Low levels of a Coulomb, logarithmic and linear potential for strangeonium, bounded by tangent power laws

In the continuum in three dimensions, H = −2∇² + V(r), in GeV and GeV⁻¹, for two quarks of mass 0.5, with V(r) = −0.25/r + 0.2 ln r + 0.1r. A level (n,ℓ) has n radial nodes and angular momentum ℓ. Bound (0,0), (0,1), (1,0), (0,2), (1,2), (0,4), (2,1), (1,3) and (3,0), with errors relative to each level's kinetic energy.

Bounds are rounded outwards (lower ones down, upper ones up). Errors and gaps come from the printed numbers.

Here V′ = 0.05(5/r² + 4/r + 2) is positive, and V″ = −0.1(5 + 2r)/r³. If V is a convex function of h(r), each tangent c + a h lies below V and bounds every level from below, by min–max. Concavity gives upper bounds. Any contact radius t is valid. The tables round the best t, and give the tangent's a and c, the level in the potential a h, and the bound that results. Errors are measured from the middle of the node count's intervals, in the last table.

For h = −1/r, rV″ + 2V′ = 0.2/r + 0.2 is positive, so V is convex in h. Then a = 0.05(5 + 4t + 2t²) and c = 0.2(1 + t + ln(t)). The Coulomb levels give E ≥ c − 0.125a²/N², with N = n + ℓ + 1. This is best where t³V′ = 0.05t(5 + 4t + 2t²) equals 4N².
level | N | t | a | c | level of a h | lower | error
(0,0) | 1 | 2.7 | 1.519 | 0.9387 | −0.2884 | 0.650 | 44%
(0,1) | 2 | 4.7 | 3.399 | 1.4495 | −0.3610 | 1.088 | 28%
(1,0) | 2 | 4.7 | 3.399 | 1.4495 | −0.3610 | 1.088 | 70%
(0,2) | 3 | 6.4 | 5.626 | 1.8513 | −0.4396 | 1.411 | 20%
(1,2) | 4 | 7.9 | 8.071 | 2.1934 | −0.5089 | 1.684 | 42%
(0,4) | 5 | 9.3 | 10.759 | 2.5060 | −0.5788 | 1.927 | 13%
(2,1) | 4 | 7.9 | 8.071 | 2.1934 | −0.5089 | 1.684 | 65%
(1,3) | 5 | 9.3 | 10.759 | 2.5060 | −0.5788 | 1.927 | 35%
(3,0) | 4 | 7.9 | 8.071 | 2.1934 | −0.5089 | 1.684 | 83%

For h = r², rV″ − V′ = −0.75/r² − 0.4/r − 0.1 is negative, so V is concave in h. Then a = 0.025(5 + 4t + 2t²)/t³ and c = 0.025(−15/t − 4 + 2t + 8 ln(t)). The oscillator gives E ≤ c + M√(2a), with M = 4n + 2ℓ + 3. This is best where t³V′ = 0.05t(5 + 4t + 2t²) equals M².
level | M | t | a | c | level of a h | upper | error
(0,0) | 3 | 3.7 | 0.023286 | 0.2453 | 0.6474 | 0.893 | 32%
(0,1) | 5 | 5.6 | 0.01283 | 0.4576 | 0.8009 | 1.259 | 16%
(1,0) | 7 | 7.2 | 0.0092084 | 0.6027 | 0.9500 | 1.553 | 31%
(0,2) | 7 | 7.2 | 0.0092084 | 0.6027 | 0.9500 | 1.553 | 10%
(1,2) | 11 | 10 | 0.0061250 | 0.8230 | 1.2175 | 2.041 | 18%
(0,4) | 11 | 10 | 0.0061250 | 0.8230 | 1.2175 | 2.041 | 6.1%
(2,1) | 13 | 11.2 | 0.0053505 | 0.9097 | 1.3448 | 2.255 | 24%
(1,3) | 13 | 11.2 | 0.0053505 | 0.9097 | 1.3448 | 2.255 | 15%
(3,0) | 15 | 12.4 | 0.0047482 | 0.99330 | 1.46174 | 2.456 | 28%

For h = r, V″ = −0.1(5 + 2r)/r³ is negative, so V is concave in h. Then a = 0.05(5/t² + 4/t + 2) and c = 0.1(−5/t − 2 + 2 ln(t)). By scaling, E ≤ c + 2ε(0.5a)^(2/3), where ε is a node-count bound for −∇² + r.
level | ε | t | a | c | level of a h | upper | error
(0,0) | 2.3382 | 3.5 | 0.17755 | −0.0923 | 0.9306 | 0.839 | 15%
(0,1) | 3.3613 | 5.4 | 0.14561 | 0.0447 | 1.1721 | 1.217 | 5.2%
(1,0) | 4.088 | 6.7 | 0.13542 | 0.10579 | 1.35824 | 1.465 | 12%
(0,2) | 4.2482 | 7 | 0.13367 | 0.1178 | 1.3993 | 1.518 | 2.9%
(1,2) | 5.6298 | 9.5 | 0.12382 | 0.1976 | 1.7621 | 1.960 | 4.3%
(0,4) | 5.7945 | 9.8 | 0.123011 | 0.20546 | 1.80574 | 2.0112 | 1.2%
(2,1) | 6.2077 | 10.5 | 0.12132 | 0.2227 | 1.9167 | 2.140 | 6.3%
(1,3) | 6.3322 | 10.8 | 0.12066 | 0.2296 | 1.9481 | 2.178 | 3.1%
(3,0) | 6.7868 | 11.6 | 0.11910 | 0.2471 | 2.0699 | 2.317 | 7.9%

A validated node count gives the true levels. They are shown with the gap between the best bounds above, the uncertified kinetic energy and mean radius, and the local power 1 + rV″/V′ there:
level | E between | envelope gap | ⟨T⟩ | ⟨r⟩ | power
(0,0) | 0.7917 and 0.7918 | 59% | 0.321 | 3.45 | 0.44
(0,1) | 1.1965 and 1.1966 | 33% | 0.394 | 5.35 | 0.62
(1,0) | 1.4089 and 1.4090 | 82% | 0.461 | 6.62 | 0.69
(0,2) | 1.5043 and 1.5044 | 23% | 0.468 | 6.97 | 0.71
(1,2) | 1.9343 and 1.9344 | 47% | 0.590 | 9.47 | 0.78
(0,4) | 2.00407 and 2.00408 | 14% | 0.603 | 9.78 | 0.79
(2,1) | 2.0994 and 2.0995 | 71% | 0.643 | 10.5 | 0.81
(1,3) | 2.1576 and 2.1577 | 39% | 0.651 | 10.7 | 0.81
(3,0) | 2.2620 and 2.2621 | 91% | 0.696 | 11.5 | 0.82

Of the eight steps between these levels in order of energy, the envelopes prove (0,0) < (0,1) and (0,2) < (1,2). Convexity in −1/r itself (Baumgartner–Grosse–Martin) puts (1,0) above (0,1), (2,1) above (1,2), (1,3) above (0,4) and (3,0) above (2,1), in fact by 0.21, 0.17, 0.15 and 0.16. Concavity in r² puts (1,0) below (0,2), (1,2) below (0,4) and (2,1) below (1,3), in fact by 0.095, 0.070 and 0.058.